A semiclassical series with a proved remainder for a deep well in hyperbolic space

(a) A particle in three-dimensional hyperbolic space of curvature −1 has H = −∇² + V with V = g²F² and F = (cosh²r + sech²r) tanh r (ħ²/2m = 1), where r is the distance from a fixed point. E₀ is its lowest energy. Enclose E₀ for every g > 0.
(b) As in (a), with F = (2 cosh²r + sech²r) tanh r.
(c) As in (a), with F = (4 cosh²r + sech²r) tanh r.

Bounds are rounded outwards (lower ones down, upper ones up). Percentage gaps come from the rounded numbers as printed.

(a) The ground state has no node, so work among radial states. Here ∇²ψ = ψ″ + 2ψ′ coth r, with weight sinh²r. Put y = sech²r ∈ (0, 1], so that y′ = −2y tanh r, tanh²r = 1 − y.

If exp(−∫W) decays, E₀ lies between the extremes of the local energy U = V + div W − W², where div W = W′ + 2W coth r. With W = gF + W₁, U = g(div F − 2FW₁) + A, where A = div W₁ − W₁². F grows while the corrections stay bounded, so the decay is assured.

Here div F = 4/y − 1 + 3y², which is 6 where F = 0. W₁ = −((−4 + 3y + 3y²)/(2(1 + y²))) tanh r makes the bracket equal to that everywhere, and A = 3y(16 + 11y − 37y² + y³ + y⁴)/(4(1 + y²)²). Now
  (1 + y²)²(A + 3/2) = 3/2 + 12y + 45y²/4 − 111y³/4 + 9y⁴/4 + 3y⁵/4 = (1 − y)[y²(1 − y)(15/4 + 3y/4) + 21y² + 27y/2 + 3/2] ≥ 0
  (1 + y²)²(117/35 − A) = 117/35 − 12y − 219y²/140 + 111y³/4 + 363y⁴/140 − 3y⁵/4 = (y − 2/5)²[y²(279/140 − 3y/4) + 825y/28 + 585/28] + 696y²/875 ≥ 0
so 6g − 3/2 ≤ E₀ ≤ 6g + 117/35.

At three couplings, the last bounds on E₀ and their gap as a share of the energy itself are
g | lower | upper | numerical (uncertified) | gap
2 | 10.5 | 15.4 | 13.0 | 38%
8 | 46.5 | 51.4 | 47.4 | 10%
32 | 190.5 | 195.4 | 190.7 | 2.6%

(b) Here div F = 8/y − 2 + 3y², which is 9 where F = 0. W₁ = −((−8 + 3y + 3y²)/(2(2 + y²))) tanh r makes the bracket equal to that everywhere, and A = 3y(48 + 25y − 63y² + y³ + y⁴)/(4(2 + y²)²). Now
  (2 + y²)²A = 36y + 75y²/4 − 189y³/4 + 3y⁴/4 + 3y⁵/4 = y(1 − y)[y(1 − y)(9/4 + 3y/4) + 87y/2 + 27] + 9y ≥ 0
  (2 + y²)²(7/2 − A) = 14 − 36y − 19y²/4 + 189y³/4 + 11y⁴/4 − 3y⁵/4 = (y − 1/2)²[y²(2 − 3y/4) + 791y/16 + 579/16] + 8(y − 3/4)² + (29/64 − 11y/64) ≥ 0
so 9g ≤ E₀ ≤ 9g + 7/2.

At three couplings, the last bounds on E₀ and their gap as a share of the energy itself are
g | lower | upper | numerical (uncertified) | gap
1 | 9.0 | 12.5 | 11.6 | 30%
4 | 36.0 | 39.5 | 37.8 | 9.3%
16 | 144.0 | 147.5 | 145.2 | 2.4%

(c) Here div F = 16/y − 4 + 3y², which is 15 where F = 0. W₁ = −((−16 + 3y + 3y²)/(2(4 + y²))) tanh r makes the bracket equal to that everywhere, and A = 3y(160 + 53y − 115y² + y³ + y⁴)/(4(4 + y²)²). Now
  (4 + y²)²A = 120y + 159y²/4 − 345y³/4 + 3y⁴/4 + 3y⁵/4 = y(1 − y)[y(1 − y)(9/4 + 3y/4) + 165y/2 + 45] + 75y ≥ 0
  (4 + y²)²(15/4 − A) = 60 − 120y − 39y²/4 + 345y³/4 + 3y⁴ − 3y⁵/4 = y(y − 2/3)²[y(2 − 3y/4) + 357/4] + (3901/36)(y − 2874/3901)² + 4619/3901 ≥ 0
so 15g ≤ E₀ ≤ 15g + 15/4.

At three couplings, the last bounds on E₀ and their gap as a share of the energy itself are
g | lower | upper | numerical (uncertified) | gap
1/2 | 7.5 | 11.3 | 11.0 | 35%
2 | 30.0 | 33.8 | 33.4 | 11%
8 | 120.0 | 123.8 | 123.1 | 3.1%